Two electrons in Li₄¹⁰⁺, with neighbouring nuclei 0.4 bohr apart

Nuclei of charges 3, 3, 3 and 3 are fixed in order round a rhombus of side 0.4 bohr, starting at a 120° corner. In atomic units and in the continuum, an electron has h = −∇²/2 − Σ Zₖ/rₖ. Bound the lowest level E of H = h₁ + h₂ + 1/r₁₂.

Final and intermediate bounds are rounded outwards (lower ones down, upper ones up). Gaps come from the printed bounds.

1. The united atom. Sharing the kinetic energy and the repulsion as 1/4, 1/4, 1/4, 1/4 makes H an average of ions of charge 12. Their bare ground state has ⟨r₁₂⟩ = 35/192, so Bazley's projection gives E ≥ −144 + min(192/35, 54) = −4848/35 ≥ −138.52.

2. The two lowest levels e₁ and e₂ of h. With K = (κ² − ∇²)/2, each 1/rₖ is K/κ on e^(−κrₖ) and at most K/(2κ) on its K-orthogonal complement (Coulomb Sturmians). In K's inner product their normalized overlap is S = (1 + κd)e^(−κd) at distance d. So h's nth level is at least −κ²/2 if Σ Zₖ + λₙ ≤ 2κ, where λₙ is the nth largest eigenvalue of SₖₗZₗ.
At κ = 8.15, S is at most 0.1636 (d = 0.4) and 0.0235 (d = 0.4√3), and λ₁ is at most the largest row sum with the weights 1, 0.81, 1, 0.81:
nuclei 1 and 3: 3 + 7.86·0.1636 ≤ 4.286
nuclei 2 and 4: 3 + (6·0.1636 + 2.43·0.0235)/0.81 ≤ 4.283
As 12 + 4.286 ≤ 2·8.15, e₁ ≥ −8.15²/2 ≥ −33.22.
At κ = 7.46, S, rounded up by less than 0.001, is 0.202 and 0.036, and by interlacing λ₂ is at most the largest absolute row sum after subtracting 0.201 from every S:
nuclei 1 and 3: 3·0.799 + 9·0.001 = 2.406
nuclei 2 and 4: 3·0.799 + 6·0.001 + 3·0.166 = 2.901
As 12 + 2.901 ≤ 2·7.46, e₂ ≥ −27.83. Without repulsion, E ≥ −2·33.22 = −66.44.

3. Projecting on the unknown orbital. With Δ = e₂ − e₁, the dipole sum rule limits each coordinate's variance in h's ground state to 1/(2Δ), so ⟨r₁₂⟩ ≤ √(3/Δ) for two electrons in it. Bazley's bound 2e₁ + min(√(Δ/3), Δ) rises with both levels, so their lower bounds may stand in.
E ≥ −2·33.22 + min(√(5.39/3), 5.39) ≥ −65.10.

4. A trial state. Put both electrons in (1 + s)e^(−s) at the centre of charge, with s = 6.4r. Its kinetic energy is (3/14)·6.4², its self-repulsion is (5373/12544)·6.4, and its potential is 6.4·v(s), with v = 1/s − (1/s + 19/14 + 5s/7 + s²/7)e^(−2s).
Charge 6 at distance 0.2: s = 1.28 and v ≥ 0.52716.
Charge 6 at distance 0.4√(3/4): s ≤ 2.2171 and v ≥ 0.40246.
So E ≤ (3/7)·6.4² − 12.8·(6·0.52716 + 6·0.40246) + (5373/12544)·6.4 ≤ −51.09.

Result: −65.10 ≤ E ≤ −51.09. Relative to the trial state's total binding, 51.09, the gaps are 171% (united atom), 30.0% (no repulsion) and 27.4% (sum rule). A Gaussian basis gives e₁ ≈ −27.97 and e₂ ≈ −17.93 (uncertified), with which step 3 would give −54.11.